The best order of 8 unequal ions in a quartic well

8 classical particles move on the x axis: 5 of kind A (charge q = 1, trap energy 0.25x⁴), 2 of kind B (charge q = 6, trap energy 1.5x⁴) and 1 of kind C (charge q = 9, trap energy 2.25x⁴). A pair at distance r adds qq′/r. Find the order in the ground state, and enclose its energy E₀.

Bounds, including the cost of other orders, are rounded outwards (lower ones down, upper ones up), and the closest rival's energy down and its slack up. Percentages come from the printed bounds.

In a fixed order each pair energy is convex in x′ − x, so it lies above its tangent at trial positions, a constant force qq′/r². The particles then decouple. With G the net force on one from the others, minimizing qx⁴/4 − Gx gives E ≥ E_trial − Σ [qx⁴/4 − Gx + ¾(G⁴/q)^(1/3)] for that whole order. Take ABABAACA at −2.426, −1.704, −1.036, −0.351, 0.345, 0.706, 1.515, 2.389. For each later particle, a row gives the distance, the pair energy and the force on that particle.
A₁ | 0.722, 8.3102, 11.51 | 1.39, 0.7194, 0.518 | 2.075, 2.8916, 1.394 | 2.771, 0.3609, 0.13 | 3.132, 0.3193, 0.102 | 3.941, 2.2837, 0.579 | 4.815, 0.2077, 0.043
B₂ | 0.668, 8.982, 13.446 | 1.353, 26.6075, 19.666 | 2.049, 2.9283, 1.429 | 2.41, 2.4896, 1.033 | 3.219, 16.7754, 5.211 | 4.093, 1.4659, 0.358
A₃ | 0.685, 8.7591, 12.787 | 1.381, 0.7241, 0.524 | 1.742, 0.5741, 0.33 | 2.551, 3.528, 1.383 | 3.425, 0.292, 0.085
B₄ | 0.696, 8.6207, 12.386 | 1.057, 5.6764, 5.37 | 1.866, 28.9389, 15.509 | 2.74, 2.1898, 0.799
A₅ | 0.361, 2.7701, 7.673 | 1.17, 7.6923, 6.575 | 2.044, 0.4892, 0.239
A₆ | 0.809, 11.1248, 13.751 | 1.683, 0.5942, 0.353
C₇ | 0.874, 10.2975, 11.782
particle | G | qx³ | slack
A₁ | −14.276 | −14.278 | 1.3×10⁻⁷
B₂ | −29.633 | −29.687 | 2.7×10⁻⁵
A₃ | −1.145 | −1.112 | 0.00017
B₄ | −0.217 | −0.259 | 0.00042
A₅ | −0.018 | 0.041 | 0.013
A₆ | 0.404 | 0.352 | 0.00088
C₇ | 31.226 | 31.295 | 3.9×10⁻⁵
A₈ | 13.659 | 13.635 | 1.7×10⁻⁵
The rows' pair energies sum to 15.0928 + 59.2487 + 13.8773 + 45.4258 + 10.9516 + 11.719 + 10.2975, and the trap adds 41.6791. The minimum for ABABAACA is therefore in [208.277, 208.292].

trial for ABABAACA | lower | upper | gap/E₀
equal spacing 0.7 from −2.55, matched to the equilibrium | 160 | 214 | 26%
equilibrium rounded to 0.1 | 194 | 209 | 7.2%
equilibrium rounded to 0.01 | 207.60 | 208.30 | 0.34%
equilibrium rounded to 0.001 | 208.277 | 208.292 | 0.0072%

The closest rival, ABBAAACA, taken at −2.428, −1.704, −0.629, 0.048, 0.387, 0.727, 1.516, 2.39, has the unbalanced forces 0.002, 0.073, −0.062, −0.02, −0.006, −0.005, 0.078, −0.017, so it can't go below its energy less its slack, 208.414 − 0.006 = 208.408. Certifying all 84 orders (up to reflection) at their equilibria, in interval arithmetic, took 0.2 s. The table has the lowest 14 and the highest two.
rank | order | spacings | E, at least
1 | ABABAACA | 0.72, 0.67, 0.69, 0.70, 0.36, 0.81, 0.87 | 208.2918
2 | ABBAAACA | 0.72, 1.07, 0.68, 0.34, 0.34, 0.79, 0.87 | 208.414
3 | AACAABBA | 0.38, 0.79, 0.83, 0.37, 0.71, 1.09, 0.73 | 208.455
4 | AABABACA | 0.36, 0.65, 0.68, 0.71, 0.74, 0.85, 0.88 | 208.557
5 | AABBAACA | 0.36, 0.65, 1.10, 0.70, 0.37, 0.81, 0.88 | 208.589
6 | AACABABA | 0.38, 0.79, 0.87, 0.75, 0.70, 0.68, 0.73 | 208.619
7 | ABAABACA | 0.72, 0.64, 0.34, 0.67, 0.73, 0.85, 0.87 | 208.739
8 | AABBACAA | 0.37, 0.66, 1.12, 0.76, 0.88, 0.80, 0.38 | 208.973
9 | AACAABAB | 0.38, 0.79, 0.82, 0.37, 0.70, 0.68, 0.66 | 209.246
10 | ACAAABAB | 0.87, 0.78, 0.34, 0.34, 0.67, 0.67, 0.66 | 209.260
11 | AACAAABB | 0.37, 0.79, 0.80, 0.34, 0.34, 0.67, 1.07 | 209.262
12 | AABAABCA | 0.36, 0.65, 0.65, 0.35, 0.69, 1.31, 0.88 | 209.30
13 | ACAAAABB | 0.87, 0.77, 0.33, 0.32, 0.33, 0.65, 1.06 | 209.45
14 | AABABCAA | 0.37, 0.65, 0.69, 0.72, 1.35, 0.80, 0.38 | 209.49
83 | AAAAACBB | 0.33, 0.30, 0.29, 0.30, 0.75, 1.38, 1.10 | 214.32
84 | AAAAABCB | 0.33, 0.29, 0.29, 0.30, 0.61, 1.37, 1.26 | 215.02
The first equilibrium's energy is at most 208.2919. So 208.2918 ≤ E₀ ≤ 208.2919, and the ground state is ABABAACA. Any inequivalent order costs at least 0.12 more, about 0.058% of E₀.